The equation of state of the extended Hubbard model on a chain with four-rings, hexagons and five sites per cell

Spin-½ electrons move on an infinite one-dimensional lattice with sites A, B, C, D and E in each cell. Each cell's bonds, with the far end's cell offset in brackets, are of four types:
  α: A–E
  β: B–D, C–D
  γ: B–E, E–C(1)
  δ: A–E(1), E–A(1)
Coordination numbers are 3 for A, 2 for B, C and D, and 5 for E.

  H = Σ_bonds [−t T_ij + V n_i n_j] + Σ_sites U d_i,

with T_ij = Σ_σ (c†_iσ c_jσ + h.c.), n_i = n_i↑ + n_i↓ and d_i = n_i↑ n_i↓. Here t = 1, V = 3 and U = 4. Let e(n) be the ground-state energy per site at n electrons per site. What do bounds on it prove about the chemical potential, the charge gap at n = 4/5 and phase separation?

Bounds are rounded outwards (lower ones down, upper ones up), and the lines' intercepts down. Percentages come from the printed numbers.

Lower bounds come from Anderson's argument. In a symmetry-averaged state equivalent terms have equal means, so one cell of H − μ Σ n_i has the same mean as any cluster operator h with the same total coefficient for each type of term. That mean is at least the lowest level of h over all particle numbers, or the sum of these if several clusters share h. The equivalent sites are B ~ C. The coefficients are optimized on the sites A0 B0 D0 E0 (I) and E0 A1 E1 E2 (II), and then on A0 E0 A1 B1 C1 D1 E1, in 0.6 s a point. Sites are named by position, so B1 is site B of cell 1. Upper bounds are from matrix-product states of bond dimension up to 56. The gap between the two is given relative to the energy that the upper bound gains over uncorrelated sites, filled at random so as to minimize just the on-site terms.

At n = 4/5, with sites numbered from 1 as listed, the coefficients on four sites, at μ = 3.1, round to
  h on I = −T_14 − 2 T_23 − 2 T_24 + 0.06 d_1 + 8 d_2 + 4 d_3 + 2.5 d_4 + 1.71 n_1 n_4 + 6 n_2 n_3 + 6 n_2 n_4 − 0.41 n_1 − 6.2 n_2 − 3.1 n_3 − 1.6 n_4.
  h on II = −2(T_12 + T_24)/2 + 3.94 d_2 + 1.27(d_1 + d_4)/2 + 0.23 d_3 + 1.29 n_2 n_3 + 6(n_1 n_2 + n_2 n_4)/2 − 2.69 n_2 − 0.52(n_1 + n_4)/2 − 0.98 n_3.
With 0, 1, 2, … electrons the lowest levels are about 0.00, −7.73, −9.319, −9.320, −9.322, −3.83, 1.51, 20.29, 46.78 on I; 0.00, −3.339, −3.341, −3.331, −3.21, −2.55, −1.96, 10.18, 26.22 on II. The proved minima give e ≥ [−9.3217 − 3.3414 + 3.1 × 4]/5 ≥ −0.053. A separate certificate, not shown, has less rounded coefficients, and its own minima over all particle numbers give −0.052.

The table's other lower bounds, including all those on 7 sites, come from separate certificates that are not shown. Unless stated otherwise, what follows uses the better lower bound in each row. Each certificate holds at every density, as a line of slope μ below e(n).
n | lower bound, 4 sites | lower bound, 7 sites | upper bound | uncorrelated sites | gap | the better bound's line
1/5 | −0.597 | −0.542 | −0.439 | 0.168 | 17% | −0.17 − 1.864n
2/5 | −0.847 | −0.632 | −0.462 | 0.672 | 15% | −0.817 + 0.462n
3/5 | −0.603 | −0.361 | −0.248 | 1.512 | 6.4% | −2.437 + 3.46n
4/5 | −0.052 | 0.341 | 0.454 | 2.688 | 5.1% | −2.759 + 3.875n
1 | 0.651 | 1.170 | 1.262 | 4.200 | 3.1% | −3.23 + 4.4n
6/5 | 2.056 | 2.098 | 2.165 | 6.848 | 1.4% | −12.733 + 12.359n
7/5 | 4.573 | 4.580 | 4.646 | 9.832 | 1.3% | −18.138 + 16.227n
8/5 | 7.900 | 7.857 | 7.902 | 13.152 | 0.038% | −40.062 + 29.976n
9/5 | 13.941 | 13.908 | 13.944 | 16.808 | 0.10% | −46.869 + 33.783n
Exactly, e(0) = 0 and e(2) = 20.8.

Since e is convex, its slopes on either side of n lie between those of any chords to a lower and a higher density. The best chords give:
  n = 1/5: μ ≥ (−0.542 − 0)/0.2 ≥ −2.71 and μ ≤ (−0.462 + 0.542)/0.2 ≤ 0.40
  n = 2/5: μ ≥ (−0.632 + 0.439)/0.2 ≥ −0.97 and μ ≤ (−0.248 + 0.632)/0.2 ≤ 1.92
  n = 3/5: μ ≥ (−0.361 + 0.462)/0.2 ≥ 0.50 and μ ≤ (1.262 + 0.361)/0.4 ≤ 4.06
  n = 4/5: μ ≥ (0.341 + 0.248)/0.2 ≥ 2.94 and μ ≤ (2.165 − 0.341)/0.4 ≤ 4.56
  n = 1: μ ≥ (1.170 − 0.454)/0.2 ≥ 3.58 and μ ≤ (2.165 − 1.170)/0.2 ≤ 4.98
  n = 6/5: μ ≥ (2.098 − 1.262)/0.2 ≥ 4.18 and μ ≤ (4.646 − 2.098)/0.2 ≤ 12.74
  n = 7/5: μ ≥ (4.580 − 2.165)/0.2 ≥ 12.07 and μ ≤ (7.902 − 4.580)/0.2 ≤ 16.61
  n = 8/5: μ ≥ (7.900 − 4.646)/0.2 ≥ 16.27 and μ ≤ (13.944 − 7.900)/0.2 ≤ 30.22
  n = 9/5: μ ≥ (13.941 − 7.902)/0.2 ≥ 30.19 and μ ≤ (20.8 − 13.941)/0.2 ≤ 34.30
The charge gap at n = 4/5, the jump of the slope, is at most 4.56 − 2.94 = 1.62. Chords cannot show that it is positive.

If two densities coexist, e is linear between them. That rules out these pairs, and any that enclose them:
  0 and 2/5: mixed with weights 1/2 and 1/2, they have energy at least −0.316, but e(1/5) ≤ −0.439;
  1/5 and 3/5: mixed with weights 1/2 and 1/2, they have energy at least −0.452, but e(2/5) ≤ −0.462;
  2/5 and 4/5: mixed with weights 1/2 and 1/2, they have energy at least −0.146, but e(3/5) ≤ −0.248;
  3/5 and 6/5: mixed with weights 1/3 and 2/3, they have energy at least 1.278, but e(1) ≤ 1.262;
  1 and 7/5: mixed with weights 1/2 and 1/2, they have energy at least 2.875, but e(6/5) ≤ 2.165;
  6/5 and 8/5: mixed with weights 1/2 and 1/2, they have energy at least 4.999, but e(7/5) ≤ 4.646;
  7/5 and 9/5: mixed with weights 1/2 and 1/2, they have energy at least 9.260, but e(8/5) ≤ 7.902;
  8/5 and 2: mixed with weights 1/2 and 1/2, they have energy at least 14.350, but e(9/5) ≤ 13.944.

At a given μ the density minimizes e − μn. A line a + sn and a trial value Φ of e − μn then require a + (s − μ)n ≤ Φ.
  At μ = 5.5 the state with n = 6/5 reaches −4.435, so n ≥ (−4.435 + 3.230)/(4.4 − 5.5) ≥ 1.09 and n ≤ (−4.435 + 12.733)/(12.359 − 5.5) ≤ 1.21.
  At μ = 12.5 the state with n = 7/5 reaches −12.854, so n ≥ (−12.854 + 3.230)/(4.4 − 12.5) ≥ 1.18 and n ≤ (−12.854 + 18.138)/(16.227 − 12.5) ≤ 1.42.
  At μ = 19.5 the state with n = 8/5 reaches −23.298, so n ≥ (−23.298 + 18.138)/(16.227 − 19.5) ≥ 1.57 and n ≤ (−23.298 + 40.062)/(29.976 − 19.5) ≤ 1.61.
  At μ = 26.5 the state with n = 8/5 reaches −34.498, so n ≥ (−34.498 + 18.138)/(16.227 − 26.5) ≥ 1.59 and n ≤ (−34.498 + 40.062)/(29.976 − 26.5) ≤ 1.61.